16 strictly correlated electrons in a dome-shaped dot

In the continuous plane, 16 electrons have a density ρ ∝ (1 − r²/4)³ for r < 2. Pairs at distance d repel with w = 1/d. V is the least mean repulsion of any plan, a joint distribution of the 16 positions with density ρ.

Bounds on V are rounded outwards (lower ones down, upper ones up), and percentages come from the printed numbers unless stated otherwise.

A first bound uses only ∫r²ρ = 16·0.8 = 12.8. As Σ_{i<j} d² = 16Σ|r_i|² − |Σr_i|², the mean d² of the 120 pairs is at most (2/15)·12.8 ≈ 1.71, and since w is falling and convex in d², V is at least 120 times w at that d²: V ≥ 91.

Upper bounds. The mean number N(r) within r is 1, 2, … at r = 0.253, 0.362, 0.450, 0.527, 0.598, 0.666, 0.732, 0.798, 0.864, 0.933, 1.00, 1.08, 1.17, 1.27, 1.41. Cut ρ into 1600 thin annuli of equal weight, deal them into 100 equally likely configurations, optimize each one's angles and rotate it at random. Placing electrons at N(r) = t, 1 + t, 2 + t, … for 0 < t < 1 gives V ≤ 122.979, the zigzag t, 2 − t, 2 + t, 4 − t, 4 + t, … gives 122.800, and annealing the deal gives 122.695 (8 s).

Lower bounds. Suppose w ≥ g = u(r) + u(r′) + Σ_{l≤L} K_l(r, r′) cos lθ at all radii and mutual angles θ, where each kernel K_l is positive semidefinite. Summed over all pairs and self-pairs, its term is a sum of squared multipole moments, which average at least those of ρ (zero for l > 0). So V ≥ 15∫ρu + ½∬ρρK₀ − ½Σ∫ρK_l(r, r). A semidefinite program finds g in 20 radial splines, and interval arithmetic checks it everywhere, lowering it slightly where needed. Gaps to the best plan are relative to its repulsion:
L | unknowns | V ≥ | gap | time | g at r = r′ = 0.8
0 | 210 | 83.374 | 32% | 5 s | 0.625
1 | 420 | 107.086 | 13% | 8 s | 0.882 + 0.386 cos θ
2 | 630 | 116.134 | 5.3% | 8 s | 1.033 + 0.603 cos θ + 0.195 cos 2θ
3 | 840 | 119.993 | 2.2% | 9 s | 1.134 + 0.755 cos θ + 0.318 cos 2θ + 0.107 cos 3θ
4 | 1050 | 121.659 | 0.84% | 10 s | 1.204 + 0.866 cos θ + 0.406 cos 2θ + 0.180 cos 3θ + 0.061 cos 4θ
6 | 1470 | 122.557 | 0.11% | 14 s | 1.280 + 0.990 cos θ + 0.509 cos 2θ + 0.261 cos 3θ + 0.125 cos 4θ + 0.052 cos 5θ + 0.015 cos 6θ
8 | 1890 | 122.599 | 0.078% | 18 s | 1.293 + 1.012 cos θ + 0.527 cos 2θ + 0.278 cos 3θ + 0.139 cos 4θ + 0.062 cos 5θ + 0.022 cos 6θ + 0.005 cos 7θ
12 | 2730 | 122.603 | 0.075% | 41 s | 1.293 + 1.011 cos θ + 0.525 cos 2θ + 0.278 cos 3θ + 0.138 cos 4θ + 0.062 cos 5θ + 0.023 cos 6θ + 0.006 cos 7θ + 0.001 cos 11θ
Terms of g under 0.0005 in size are left out.

So 122.603 ≤ V ≤ 122.695. What follows is uncertified. In the best plan, multipole fluctuations account for 4% of the unrounded gap (l = 0), 9% (l = 1), 5% (l = 2), 6% (l = 3), 3% (l = 4), 5% (l = 5) and 2% (l = 6). The rest is any other l, w − g on the plan's pairs, and discretization.

The bound's derivative approximates the Kantorovich potential v = δV/δρ; a trap −v would balance the repulsion. The last three columns are averages over the best plan, for an electron at r and for the count within r:
r | N(r) | ρ | v − v(1.6) | r² × outward force | distance to nearest neighbour | count's variance
0.11 | 0.19 | 5.0 | 12.7 | 0.03 | 0.46 | 0.2
0.2 | 0.63 | 4.9 | 12.4 | 0.16 | 0.47 | 0.2
0.39 | 2.30 | 4.5 | 11.3 | 1.15 | 0.47 | 0.4
0.52 | 3.91 | 4.1 | 10.2 | 2.49 | 0.47 | 0.7
0.63 | 5.47 | 3.7 | 9.18 | 4.07 | 0.49 | 0.3
0.74 | 7.12 | 3.3 | 8.00 | 6.13 | 0.52 | 0.7
0.85 | 8.79 | 2.8 | 6.76 | 8.31 | 0.52 | 0.2
0.97 | 10.53 | 2.3 | 5.40 | 10.50 | 0.57 | 0.6
1.1 | 12.21 | 1.7 | 4.01 | 12.22 | 0.64 | 0.6
1.2 | 13.32 | 1.3 | 3.03 | 13.35 | 0.68 | 0.4
1.5 | 15.41 | 0.43 | 0.634 | 15.05 | 0.83 | 0.3
1.6 | 15.73 | 0.24 | 0 | 15.30 | 0.90 | 0.2

How closely the rounded series for g follow w at r = r′ = 0.8 (rounded and not yet lowered, they can slightly exceed it):
θ | w | L = 1 | L = 2 | L = 4 | L = 12
15° | 4.788 | 1.255 | 1.784 | 2.550 | 3.003
30° | 2.415 | 1.216 | 1.653 | 2.126 | 2.281
45° | 1.633 | 1.155 | 1.459 | 1.628 | 1.633
60° | 1.250 | 1.075 | 1.237 | 1.224 | 1.247
75° | 1.027 | 0.982 | 1.020 | 0.980 | 1.026
90° | 0.884 | 0.882 | 0.838 | 0.859 | 0.883
105° | 0.788 | 0.782 | 0.708 | 0.786 | 0.788
120° | 0.722 | 0.689 | 0.634 | 0.718 | 0.723
150° | 0.647 | 0.548 | 0.608 | 0.627 | 0.646
180° | 0.625 | 0.496 | 0.625 | 0.625 | 0.621

Each program's dual is a relaxed pair distribution. In any plan 16 + 2⟨Σ_{i<j} cos lθ⟩ is a mean square, but these distributions need to keep it nonnegative only for l ≤ L:
l | L = 1 | L = 2 | L = 4 | L = 12 | plan
1 | 0.1 | 0.2 | 0.2 | 0.1 | 0.1
2 | −216 | 0.8 | 1.1 | 1.5 | 1.9
3 | 59 | −204 | 0.3 | 1.2 | 0.4
4 | 234 | 73 | 7 | 1.0 | 2.0
5 | −52 | 35 | −151 | 13 | 11
6 | −177 | 199 | 94 | 8 | 5